Bound states of a network with eight attractive vertices and one lead

The wires are BD, DF of length 1; AB, BE, HI of length 2; BC, DE, EG, FI, GH of length 3. A half-infinite lead starts at C. A continuous ψ has the energy ∫ψ′² + Σαψ(vertex)², with α = −3/2 at C, F and H; α = −1 at A; α = −1/2 at B, E, G and I; α = 0 at D. Count the levels λ = −κ² below the continuum, and bound them.

Bounds on λ and κ are rounded outwards (lower ones down, upper ones up), and for the supersolution κ coth κℓ is rounded down and κ/sinh κℓ up. Percentages and factors come from the printed bounds, and are rounded up.

For given vertex values, named after the vertices, the least energy is approached with ψ linear on the wires and nearly constant on the leads:

−A²/2 + 11B²/6 − 7C²/6 + 7D²/3 + 2E²/3 − F²/6 + G²/6 − 2H²/3 + I²/3 − AB − 2BC/3 − 2BD − BE − 2DE/3 − 2DF − 2EG/3 − 2FI/3 − 2GH/3 − HI
= −(1/2)(A + B)² − (7/6)(C + 2B/7)² + (17/7)(B − 7D/17 − 7E/34)² + (98/51)(D − 55E/196 − 51F/98)² + (485/1176)(E − 66F/97 − 392G/485)² − (511/582)(F + 132G/511 + 194I/511)² − (677/15330)(G + 5110H/677 − 1320I/677)² + (1252/677)(H − 1557I/2504)² − (437/5008)I².

With five negative squares, there are exactly five negative levels.

Cutting every wire at its midpoint lowers all levels, and forcing ψ = 0 at a vertex's neighbours raises the lowest. Either way, each attractive vertex is left at the centre of a star, whose κ solves one equation.

vertex | cut star | pinned star
A | κ[tanh(κ)] = 1, κ ≤ 1.2 | κ[coth(2κ)] = 1, κ ≥ 0.957
B | κ[tanh(κ/2) + 2 tanh(κ) + tanh(3κ/2)] = 1/2, κ ≤ 0.364 | unbound: Σ1/ℓ = 7/3 ≥ 1/2
C | κ[1 + tanh(3κ/2)] = 3/2, κ ≤ 0.816 | κ[1 + coth(3κ)] = 3/2, κ ≥ 0.741
E | κ[tanh(κ) + 2 tanh(3κ/2)] = 1/2, κ ≤ 0.369 | unbound: Σ1/ℓ = 7/6 ≥ 1/2
F | κ[tanh(κ/2) + tanh(3κ/2)] = 3/2, κ ≤ 1.065 | κ[coth(κ) + coth(3κ)] = 3/2, κ ≥ 0.363
G | κ[2 tanh(3κ/2)] = 1/2, κ ≤ 0.436 | unbound: Σ1/ℓ = 2/3 ≥ 1/2
H | κ[tanh(κ) + tanh(3κ/2)] = 3/2, κ ≤ 0.93 | κ[coth(2κ) + coth(3κ)] = 3/2, κ ≥ 0.692
I | κ[tanh(κ) + tanh(3κ/2)] = 1/2, κ ≤ 0.475 | unbound: Σ1/ℓ = 5/6 ≥ 1/2

So −1.44 ≤ λ₁ ≤ −0.915.

For given vertex values, the least energy plus κ²∫ψ² is a quadratic form. Its matrix Q has the diagonal α + κ×(leads) + Σκ coth κℓ and the off-diagonals −κ/sinh κℓ. At κ = 0.99, (κ coth κℓ, κ/sinh κℓ) is (1.307, 0.854) for ℓ = 1; (1.028, 0.279) for ℓ = 2; (0.995, 0.102) for ℓ = 3. Rounded down and applied to (20, 2, 1, 1, 1, 2, 1, 1, 1), Q gives

A: 0.028×20 − 0.279×2 = 0.002
B: 3.858×2 − 0.279×(20 + 1) − 0.102×1 − 0.854×1 = 0.901
C: 0.485×1 − 0.102×2 = 0.281
D: 3.609×1 − 0.854×(2 + 2) − 0.102×1 = 0.091
E: 2.518×1 − 0.279×2 − 0.102×(1 + 1) = 1.756
F: 0.802×2 − 0.854×1 − 0.102×1 = 0.648
G: 1.490×1 − 0.102×(1 + 1) = 1.286
H: 0.523×1 − 0.102×1 − 0.279×1 = 0.142
I: 1.523×1 − 0.102×2 − 0.279×1 = 1.04

Such a positive vector with no negative row (a supersolution) makes Q positive semidefinite, so λ₁ ≥ −0.9801. In general Q has one negative pivot for each level below −κ². Take the pivots from A to I.

At κ = 0.984 they are 0.023, 0.448, 0.450, 1.88, 2.08, 0.359, 1.47, 0.505, 1.33, and at 0.983 the negative one is F's −0.49, so −0.9683 ≤ λ₁ ≤ −0.9662.
At κ = 0.776 they are −0.151, 3.97, 0.061, 2.95, 1.88, 0.203, 1.07, 0.118, 0.017, and at 0.775 the negative ones are A's −0.15 and I's −0.0043, so −0.6022 ≤ λ₂ ≤ −0.6006.
At κ = 0.746 they are −0.174, 3.81, 0.0024, 2.27, 1.62, 0.052, 1.00, 0.063, −1.51, and at 0.745 the negative ones are A's −0.18, D's −0.68 and I's −0.96, so −0.5566 ≤ λ₃ ≤ −0.5550.
At κ = 0.665 they are −0.235, 3.47, −0.155, 2.74, 1.58, 0.012, 0.849, −0.085, 0.200, and at 0.664 the negative ones are A's −0.24, C's −0.16, H's −0.087 and I's −0.25, so −0.4423 ≤ λ₄ ≤ −0.4408.
At κ = 0.0516 they are −0.498, 2.34, −1.16, 1.93, 0.422, −0.864, −0.034, 2.61, 8.7×10⁻⁵, and at 0.0515 the negative ones are A's −0.50, C's −1.2, F's −0.86, G's −0.034 and I's −0.00022, so −0.002663 ≤ λ₅ ≤ −0.002652.

Against those upper bounds, κ² of the deepest cut stars overstates the binding energies by at most 50%, 89%, 56%, 52% and a factor of 86, and the supersolution, with κ set just above the numerical ground state's, overstates the first by at most 1.5%.